Quantum Max Cut on a graph with 6 vertices and 8 edges, with weights

On 6 qubits, hᵢⱼ = (1 − SWAPᵢⱼ)/2 projects on a singlet. Bound the top eigenvalue λ of Σ w hᵢⱼ over the 8 edges:
w = 3 on 5–6
w = 2 on 2–3, 2–4, 4–6
w = 1 on 1–2, 2–5, 3–4, 4–5

Bounds are rounded outwards (lower ones down, upper ones up). Percentages come from the printed bounds, and the share of λ that the matching achieves is rounded down.

Any state's score bounds λ from below. A maximum cut, {1,3,4,5} | {2,6}, misses 3–4, 4–5, and scores 11/2 as a product state. Singlets on the matching 2–3, 5–6 leave 1/4 on the other edges, and score 5 + 8/4 = 7.

From above, a star of d edges has Σh ≤ (d+1)/2, so the positive parts of 2⟨h⟩ − 1 form a fractional matching. Its dual, yᵢ + yⱼ ≥ w with y = 3/2 on {2,5,6} and 1/2 on {3,4} (0 elsewhere), gives λ ≤ (13 + 5.5)/2 = 9.25.

Squares of Hermitian operators are nonnegative, and expand by h² = h and {hᵢⱼ, hᵢₖ} = (hᵢⱼ + hᵢₖ − hⱼₖ)/2.
  (6 − 2h₁₂ − 3(h₂₃ + h₂₄) − h₂₅)² = 36 − 13h₁₂ − 18(h₂₃ + h₂₄) − 7h₂₅ − 3(h₁₃ + h₁₄) − h₁₅ − 4.5h₃₄ − 1.5(h₃₅ + h₄₅), weight 3
  (8 − 3h₁₂ − 4(h₂₃ + h₂₄) − 2h₂₅)² = 64 − 24h₁₂ − 30(h₂₃ + h₂₄) − 17h₂₅ − 6(h₁₃ + h₁₄) − 3h₁₅ − 8h₃₄ − 4(h₃₅ + h₄₅), weight 2
  (7 − 2h₂₅ − 7h₅₆)² = 49 − 17h₂₅ − 42h₅₆ − 7h₂₆, weight 2
  (3 − 2(h₂₃ + h₂₄ + h₃₄))² = 9 − 6(h₂₃ + h₂₄ + h₃₄), weight 10
  (3 − 2(h₄₅ + h₄₆ + h₅₆))² = 9 − 6(h₄₅ + h₄₆ + h₅₆), weight 29
The weighted sum is ≥ 0, with constant 3×36 + 2×64 + 2×49 + 10×9 + 29×9 = 685. Dropping non-edges, each coefficient of −h should reach 87w:
  1–2: 3×13 + 2×24 = 87
  2–3: 3×18 + 2×30 + 10×6 = 174
  2–4: 3×18 + 2×30 + 10×6 = 174
  2–5: 3×7 + 2×2×17 = 89
  3–4: 3×4.5 + 2×8 + 10×6 = 89.5
  4–5: 3×1.5 + 2×4 + 29×6 = 186.5
  4–6: 29×6 = 174
  5–6: 2×42 + 29×6 = 258, short by 3
Since h ≤ 1, λ ≤ (685 + 3)/87 < 7.9081.

Diagonalization certifies 7.63940 ≤ λ ≤ 7.63941. Measured from the lower end, the stars are 21% off and these squares 3.5%. At level k of a hierarchy, a semidefinite program finds the best sum of squares of degree-k polynomials in Paulis or swaps:
  Pauli level 1 (15 moments): λ ≤ 10.0001, 31% off
  swap level 1 (60 moments): λ ≤ 7.6521, 0.17% off
  Pauli level 2 (60 moments): λ ≤ 7.6410, 0.021% off
  swap level 2 (75 moments, 0.2 s): λ ≤ 7.63941, <0.001% off

Uncertified ⟨h⟩ at swap level 1 (in brackets, the top eigenstate): 0.50 (0.50) on 1–2, 0.68 (0.70) on 2–3, 0.69 (0.71) on 2–4, 0.46 (0.45) on 2–5, 0.08 (0.02) on 3–4, 0.05 (0.05) on 4–5, 0.54 (0.54) on 4–6, 0.91 (0.91) on 5–6.

Total spin 3 scores 0. For each lower total spin S, the top eigenvalue, and its bound from swap level 1 with ⟨hS²⟩ = S(S+1)⟨h⟩ imposed:
  S = 2, irrep [5,1], dimension 6 − 1 = 5: 4.576; bound 4.576
  S = 1, irrep [4,2], dimension 15 − 6 = 9: 7.639; bound 7.642
  S = 0, irrep [3,3], dimension 20 − 15 = 5: 7.247; bound 7.248
Only S = 1 has a bound reaching λ.

By the printed squares alone, the matching achieves 7/7.9081 ≥ 88.5% of λ.